A lower bound worked in full for the pentazolate ion (N₅⁻), (4e, 4o)

The model geometry is planar D5h, with these bond lengths in Å: N1–N2, N1–N5, N2–N3, N3–N4, N4–N5 1.31. H is the Coulomb Hamiltonian of 4 electrons in the 4 natural orbitals of a ¹A₁ CASSCF/cc-pVDZ solution, with 16 inner orbitals (9 a₁, 1 b₁, 6 b₂) kept full.

Orbitals (C2v labels; main atomic weights):
1 (a₂): π(N2–N3, N4–N5); N2/N5 2p 73%, N3/N4 2p 26%
2 (b₁): π(N3–N4); N3/N4 2p 89%
3 (a₂): π*(N–N); N3/N4 2p 73%, N2/N5 2p 26%
4 (b₁): π*(N1–N2, N1–N5); N2/N5 2p 52%, N1 2p 35%

With E_pq = Σ_σ a†_pσ a_qσ, and leaving out the constant energy of the nuclei and inner orbitals, H = Σ h_pq E_pq + ½ Σ (pq|rs)(E_pq E_rs − δ_qr E_ps). The integrals below, rounded to whole millihartrees (mEh), define this finite model, whose lower bounds say nothing about the continuum. Those not related to them by permutation symmetry are zero.
h₁₁ = −1251, h₂₂ = −1405, h₃₃ = −1021, h₄₄ = −826, h₁₃ = −90, h₂₄ = 100
(11|11) = 402, (22|22) = 477, (33|33) = 482, (44|44) = 425, (11|22) = 350, (11|33) = 377, (11|44) = 389, (22|33) = 465, (22|44) = 327, (33|44) = 350
(12|12) = 54, (13|13) = 82, (14|14) = 94, (23|23) = 122, (24|24) = 49, (34|34) = 65
(11|13) = −23, (11|24) = 1, (12|14) = 24, (12|23) = 73, (12|34) = −49, (13|22) = 90, (13|24) = −52, (13|33) = 74, (13|44) = −43, (14|23) = −3, (14|34) = −53, (22|24) = −72, (23|34) = −61, (24|33) = −67, (24|44) = 29

Enclose its lowest singlet energy E by a trial state and a certificate short enough to check.

Energy bounds are rounded outwards (lower ones down, upper ones up), and floors on eigenvalues and the certificate's constant are rounded down. Gaps come from the printed energies.

The determinant Φ with occupations |2200⟩ has E₀ = 2h₁₁ + 2h₂₂ + (11|11) + (22|22) + 4(11|22) − 2(12|12) = −3141. These orthogonal functions have its spin:
E₃₂²Φ/2, with coupling to Φ (23|23) = 122, lies −2h₂₂ + 2h₃₃ − (22|22) + (33|33) − 4(11|22) + 4(11|33) + 2(12|12) − 2(13|13) = 825 above it
E₃₁E₄₂Φ, with squared norm 4 and coupling to Φ 4(13|24) − 2(14|23) = −202
E₄₁²Φ/2, with coupling to Φ (14|14) = 94
E₃₁²Φ/2, with coupling to Φ (13|13) = 82
E₃₁²E₄₂²Φ/4, with coupling to Φ 0
On Φ and these, H − E₀ has the lower triangle [0; 122, 825; −202, 104, 3438; 94, 0, 104, 791; 82, 54, −110, 65, 864; 0, 94, −202, 122, 49, 1624]. The coefficients 1, −0.15, 0.06, −0.12, −0.07, 0.03 give E ≤ −3141 − 49.7321/1.0571 ≤ −3188.04. Full CI, which is numerically exact, gives E ≤ −3190.701, so the correlation energy E₀ − E is 49.701 mEh.

On 4 electrons, H is a sum over pairs of K = (h + h′)/3 + v, where h and h′ act on the pair's two electrons and v is their repulsion. A singlet has on average 3 singlet and 3 triplet pairs. Each costs at least K's lowest eigenvalue for its spin (the D condition). The normalized pair 11 has 2×(−1251)/3 + 402 = −432.0, and 12 has (−1251 − 1405)/3 + 350 ± 54. Here are K's blocks, as rounded lower triangles, each with a floor on its eigenvalues that was proved by exact elimination.
Singlet 11, 13, 22, 24, 33, 44: [−432.0; −75.0, −298.3; 54.0, 103.2, −459.7; 33.9, −52.0, −54.7, −367.7; 82.0, 62.2, 122.0, −86.3, −198.7; 94.0, −75.0, 49.0, 88.2, 65.0, −125.7] ≥ −572.4
Singlet 12, 14, 23, 34: [−481.3; 58.3, −209.3; 133.0, −101.0, −221.7; −55.0, −126.0, −94.7, −200.7] ≥ −565.0
Triplet 12, 14, 23, 34: [−589.3; 10.3, −397.3; 13.0, 3.0, −465.7; −49.0, −20.0, −27.3, −330.7] ≥ −599.0
Triplet 13, 24: [−462.3; −46.0, −465.7] ≥ −510.1
So E ≥ −3×572.4 − 3×599.0 = −3514.2, a gap of 651% of the correlation energy.

Holes give the Q condition. The full shell has the Fock elements F₁₁ = −1251 + 402 + 2×350 − 54 + 2×377 − 82 + 2×389 − 94 = 1153, F₂₂ = −1405 + 477 + 2×350 − 54 + 2×465 − 122 + 2×327 − 49 = 1131, F₃₃ = −1021 + 482 + 2×377 − 82 + 2×465 − 122 + 2×350 − 65 = 1576, F₄₄ = −826 + 425 + 2×389 − 94 + 2×327 − 49 + 2×350 − 65 = 1523, F₁₃ = 35 and F₂₄ = −38, and the energy tr(h + F) = 880. Its 4 holes have −F for h and the same repulsion, and form 3 singlet and 3 triplet pairs.
Singlet 11, 13, 22, 24, 33, 44: [−366.7; −49.0, −450.7; 54.0, 103.2, −277.0; 33.9, −52.0, −83.9, −508.7; 82.0, 88.2, 122.0, −86.3, −568.7; 94.0, −75.0, 49.0, 58.9, 65.0, −590.3] ≥ −726.9
Singlet 12, 14, 23, 34: [−357.3; 37.7, −409.0; 151.3, −101.0, −315.3; −55.0, −107.7, −115.3, −618.0] ≥ −718.7
Triplet 12, 14, 23, 34: [−465.3; −10.3, −597.0; −5.3, 3.0, −559.3; −49.0, −1.7, −6.7, −748.0] ≥ −756.7
Triplet 13, 24: [−614.7; −46.0, −606.7] ≥ −656.9
So E ≥ 880 − 3×726.9 − 3×756.7 = −3570.8, a gap of 765%.

Subtracting squares first does better. Let γ_pq = ⟨E_pq⟩ and Γ_pq,rs = Σ_στ ⟨a†_pσ a†_qτ a_sτ a_rσ⟩ = Γ_qp,sr = Γ_rs,pq in a real state, so that ⟨H⟩ = Σ h_pq γ_pq + ½ Σ (pr|qs) Γ_pq,rs. ‖B‖² is ⟨B†B⟩ summed over any spin components, P†_pq = a†_p↑a†_q↓ + a†_q↑a†_p↓ (one term if p = q), T†_pq creates a normalized triplet pair, and σ_pq = a†_p σ a_q with Pauli's matrices.
s₁ = ‖P†₂₂ + 0.98P†₁₁ + 0.26P†₃₃ + 0.16P†₄₄‖² = 2.0536 − 0.9604γ₁₁ − γ₂₂ − 0.0676γ₃₃ − 0.0256γ₄₄ + 0.4802Γ₁₁,₁₁ + 0.5Γ₂₂,₂₂ + 0.0338Γ₃₃,₃₃ + 0.0128Γ₄₄,₄₄ + 0.98Γ₁₁,₂₂ + 0.2548Γ₁₁,₃₃ + 0.1568Γ₁₁,₄₄ + 0.26Γ₂₂,₃₃ + 0.16Γ₂₂,₄₄ + 0.0416Γ₃₃,₄₄
s₂ = ‖P†₂₃ + 0.65P†₁₂ − 0.06P†₃₄‖² = 2.8522 − 0.4225γ₁₁ − 1.4225γ₂₂ − 1.0036γ₃₃ − 0.0036γ₄₄ − 1.3γ₁₃ + 0.12γ₂₄ + 0.4225Γ₁₂,₁₂ + 0.4225Γ₁₂,₂₁ + Γ₂₃,₂₃ + Γ₂₃,₃₂ + 0.0036Γ₃₄,₃₄ + 0.0036Γ₃₄,₄₃ + 1.3Γ₁₂,₂₃ + 1.3Γ₁₂,₃₂ − 0.078Γ₁₂,₃₄ − 0.078Γ₁₂,₄₃ − 0.12Γ₂₃,₃₄ − 0.12Γ₂₃,₄₃
s₃ = ‖P†₁₁ − 0.79P†₁₃ − 0.64P†₂₂ + 0.49P†₂₄‖² = 3.138 − 1.6241γ₁₁ − 0.6497γ₂₂ − 0.6241γ₃₃ − 0.2401γ₄₄ + 1.58γ₁₃ + 0.6272γ₂₄ + 0.5Γ₁₁,₁₁ + 0.6241Γ₁₃,₁₃ + 0.6241Γ₁₃,₃₁ + 0.2048Γ₂₂,₂₂ + 0.2401Γ₂₄,₂₄ + 0.2401Γ₂₄,₄₂ − 1.58Γ₁₁,₁₃ − 0.64Γ₁₁,₂₂ + 0.98Γ₁₁,₂₄ + 1.0112Γ₁₃,₂₂ − 0.7742Γ₁₃,₂₄ − 0.7742Γ₁₃,₄₂ − 0.6272Γ₂₂,₂₄
s₄ = ‖E₁₄ + 0.78E₂₃ + 0.2E₃₂ + 0.19E₄₁‖² = 0.0361γ₁₁ + 0.04γ₂₂ + 0.6084γ₃₃ + γ₄₄ + 1.0361Γ₁₄,₄₁ + 0.6484Γ₂₃,₃₂ + 0.38Γ₁₁,₄₄ + 0.6964Γ₁₂,₄₃ + 1.636Γ₁₃,₄₂ + 0.312Γ₂₂,₃₃
s₅ = ‖E₁₃ − 0.82E₂₄ + 0.26E₃₁ − 0.2E₄₂‖² = 0.0676γ₁₁ + 0.04γ₂₂ + γ₃₃ + 0.6724γ₄₄ + 1.0676Γ₁₃,₃₁ + 0.7124Γ₂₄,₄₂ + 0.52Γ₁₁,₃₃ − 0.8264Γ₁₂,₃₄ − 1.744Γ₁₄,₃₂ + 0.328Γ₂₂,₄₄
s₆ = ‖P†₂₂ − 0.39P†₂₄ + 0.36P†₁₃ + 0.17P†₃₃‖² = 1.5923 − 0.1296γ₁₁ − 1.1521γ₂₂ − 0.1585γ₃₃ − 0.1521γ₄₄ − 0.1224γ₁₃ + 0.78γ₂₄ + 0.1296Γ₁₃,₁₃ + 0.1296Γ₁₃,₃₁ + 0.5Γ₂₂,₂₂ + 0.1521Γ₂₄,₂₄ + 0.1521Γ₂₄,₄₂ + 0.01445Γ₃₃,₃₃ + 0.72Γ₁₃,₂₂ − 0.2808Γ₁₃,₂₄ + 0.1224Γ₁₃,₃₃ − 0.2808Γ₁₃,₄₂ − 0.78Γ₂₂,₂₄ + 0.17Γ₂₂,₃₃ − 0.1326Γ₂₄,₃₃
s₇ = ‖E₁₂ − 0.78E₄₃ + 0.37E₁₄‖² = γ₂₂ + 0.6084γ₃₃ + 0.1369γ₄₄ + 0.74γ₂₄ + Γ₁₂,₂₁ + 0.1369Γ₁₄,₄₁ + 0.6084Γ₃₄,₄₃ + 0.74Γ₁₂,₄₁ − 1.56Γ₁₃,₂₄ − 0.5772Γ₁₃,₄₄
s₈ = ‖σ₂₃ − 0.88σ₁₄ − 0.21σ₃₂ + 0.19σ₄₁‖² = 0.1083γ₁₁ + 0.1323γ₂₂ + 3γ₃₃ + 2.3232γ₄₄ − 1.621Γ₁₄,₁₄ − 0.8105Γ₁₄,₄₁ − 2.0882Γ₂₃,₂₃ − 1.0441Γ₂₃,₃₂ + 1.0032Γ₁₁,₄₄ − 1.4992Γ₁₂,₃₄ − 0.7496Γ₁₂,₄₃ + 3.6796Γ₁₃,₂₄ + 1.8398Γ₁₃,₄₂ + 1.26Γ₂₂,₃₃
s₉ = ‖T†₂₃ − 0.74T†₁₄‖² = 4.6428 − 0.8214γ₁₁ − 1.5γ₂₂ − 1.5γ₃₃ − 0.8214γ₄₄ + 0.2738Γ₁₄,₁₄ − 0.2738Γ₁₄,₄₁ + 0.5Γ₂₃,₂₃ − 0.5Γ₂₃,₃₂ − 0.74Γ₁₄,₂₃ + 0.74Γ₁₄,₃₂

In ⟨H⟩ − 81s₁ − 109.9s₂ − 49s₃ − 44s₄ − 58s₅ − 118s₆ − 51.3s₇ − 25.5s₈ − 58.2s₉, these coefficients change:
constant: −2.0536×81 − 2.8522×109.9 − 3.138×49 − 1.5923×118 − 4.6428×58.2 ≥ −1091.67
γ₁₁: −1251 + 0.9604×81 + 0.4225×109.9 + 1.6241×49 − 0.0361×44 − 0.0676×58 + 0.1296×118 − 0.1083×25.5 + 0.8214×58.2 ≈ −992.37
γ₂₂: −1405 + 81 + 1.4225×109.9 + 0.6497×49 − 0.04×44 − 0.04×58 + 1.1521×118 − 51.3 − 0.1323×25.5 + 1.5×58.2 ≈ −971.34
γ₃₃: −1021 + 0.0676×81 + 1.0036×109.9 + 0.6241×49 − 0.6084×44 − 58 + 0.1585×118 − 0.6084×51.3 − 3×25.5 + 1.5×58.2 ≈ −961.13
γ₄₄: −826 + 0.0256×81 + 0.0036×109.9 + 0.2401×49 − 44 − 0.6724×58 + 0.1521×118 − 0.1369×51.3 − 2.3232×25.5 + 0.8214×58.2 ≈ −895.28
γ₁₃: −180 + 1.3×109.9 − 1.58×49 + 0.1224×118 ≈ −100.11
γ₂₄: 200 − 0.12×109.9 − 0.6272×49 − 0.78×118 − 0.74×51.3 ≈ 26.08
Γ₁₁,₁₁: 201 − 0.4802×81 − 0.5×49 ≈ 137.6
Γ₁₂,₁₂: 350 − 0.4225×109.9 ≈ 303.57
Γ₁₂,₂₁: 54 − 0.4225×109.9 − 51.3 ≈ −43.73
Γ₁₃,₁₃: 377 − 0.6241×49 − 0.1296×118 ≈ 331.13
Γ₁₃,₃₁: 82 − 0.6241×49 − 1.0676×58 − 0.1296×118 ≈ −25.79
Γ₁₄,₁₄: 389 + 1.621×25.5 − 0.2738×58.2 ≈ 414.4
Γ₁₄,₄₁: 94 − 1.0361×44 − 0.1369×51.3 + 0.8105×25.5 + 0.2738×58.2 ≈ 77.99
Γ₂₂,₂₂: 238.5 − 0.5×81 − 0.2048×49 − 0.5×118 ≈ 128.96
Γ₂₃,₂₃: 465 − 109.9 + 2.0882×25.5 − 0.5×58.2 ≈ 379.25
Γ₂₃,₃₂: 122 − 109.9 − 0.6484×44 + 1.0441×25.5 + 0.5×58.2 ≈ 39.29
Γ₂₄,₂₄: 327 − 0.2401×49 − 0.1521×118 ≈ 297.29
Γ₂₄,₄₂: 49 − 0.2401×49 − 0.7124×58 − 0.1521×118 ≈ −22.03
Γ₃₃,₃₃: 241 − 0.0338×81 − 0.01445×118 ≈ 236.56
Γ₃₄,₃₄: 350 − 0.0036×109.9 ≈ 349.6
Γ₃₄,₄₃: 65 − 0.0036×109.9 − 0.6084×51.3 ≈ 33.39
Γ₄₄,₄₄: 212.5 − 0.0128×81 ≈ 211.46
Γ₁₁,₁₃: −46 + 1.58×49 = 31.42
Γ₁₁,₂₂: 54 − 0.98×81 + 0.64×49 = 5.98
Γ₁₁,₂₄: 48 − 0.98×49 = −0.02
Γ₁₁,₃₃: 82 − 0.2548×81 − 0.52×58 ≈ 31.2
Γ₁₁,₄₄: 94 − 0.1568×81 − 0.38×44 − 1.0032×25.5 ≈ 39
Γ₁₂,₂₃: 146 − 1.3×109.9 = 3.13
Γ₁₂,₃₂: 180 − 1.3×109.9 = 37.13
Γ₁₂,₃₄: −104 + 0.078×109.9 + 0.8264×58 + 1.4992×25.5 ≈ −9.27
Γ₁₂,₄₁: 48 − 0.74×51.3 ≈ 10.04
Γ₁₂,₄₃: −6 + 0.078×109.9 − 0.6964×44 + 0.7496×25.5 ≈ −8.95
Γ₁₃,₂₂: 146 − 1.0112×49 − 0.72×118 ≈ 11.49
Γ₁₃,₂₄: −98 + 0.7742×49 + 0.2808×118 + 1.56×51.3 − 3.6796×25.5 ≈ −40.73
Γ₁₃,₃₃: 148 − 0.1224×118 ≈ 133.56
Γ₁₃,₄₂: −6 + 0.7742×49 − 1.636×44 + 0.2808×118 − 1.8398×25.5 ≈ −53.83
Γ₁₃,₄₄: −106 + 0.5772×51.3 ≈ −76.39
Γ₁₄,₂₃: −98 + 0.74×58.2 ≈ −54.93
Γ₁₄,₃₂: −104 + 1.744×58 − 0.74×58.2 ≈ −45.92
Γ₂₂,₂₄: −144 + 0.6272×49 + 0.78×118 ≈ −21.23
Γ₂₂,₃₃: 122 − 0.26×81 − 0.312×44 − 0.17×118 − 1.26×25.5 ≈ 35.02
Γ₂₂,₄₄: 49 − 0.16×81 − 0.328×58 ≈ 17.02
Γ₂₃,₃₄: −122 + 0.12×109.9 ≈ −108.81
Γ₂₃,₄₃: −134 + 0.12×109.9 ≈ −120.81
Γ₂₄,₃₃: −122 + 0.1326×118 ≈ −106.35
Γ₃₃,₄₄: 65 − 0.0416×81 ≈ 61.63
Sharing each, unrounded, among its equal moments gives new integrals, and a new K.
Singlet 11, 13, 22, 24, 33, 44: [−386.37; −1.38, −345.83; 5.98, 8.13, −389.63; −0.01, −47.28, −8.86, −346.95; 31.20, 70.84, 35.02, −75.20, −167.64; 39.00, −54.02, 17.02, 47.16, 61.63, −173.92] ≥ −395.35
Singlet 12, 14, 23, 34: [−394.73; 10.37, −136.82; 3.45, −50.42, −225.61; −9.11, −112.68, −110.47, −235.80] ≥ −395.35
Triplet 12, 14, 23, 34: [−307.27; 0.33, −292.81; −0.32, −4.51, −304.20; −0.16, −6.68, 1.65, −302.59] ≥ −307.31
Triplet 13, 24: [−294.24; 6.55, −302.89] ≥ −306.42
So E ≥ −1091.67 − 3×395.35 − 3×307.31 = −3199.65, a gap of 18%, and with the short trial state −3199.65 ≤ E ≤ −3188.04.

What each square buys, with the weights optimized afresh each time:
square | E ≥ with those up to it | E ≥ with all but it
s₁ | −3458 | −3311.5
s₂ | −3362.5 | −3368.7
s₃ | −3299.3 | −3264.6
s₄ | −3291.4 | −3227.7
s₅ | −3279.8 | −3243.3
s₆ | −3258.2 | −3259.1
s₇ | −3235.2 | −3256.1
s₈ | −3217.9 | −3223.2
s₉ | −3199.3 | −3217.9

A semidefinite program over all squares of aa, a†a† and a†a (DQG) certifies −3193.29 (a gap of 5.2%, in 0.02 s). Adding T1 and T2′, the sums of two squares of cubic operators whose three-electron terms cancel, gives −3190.704 (a gap of 0.0060%, in 0.05 s).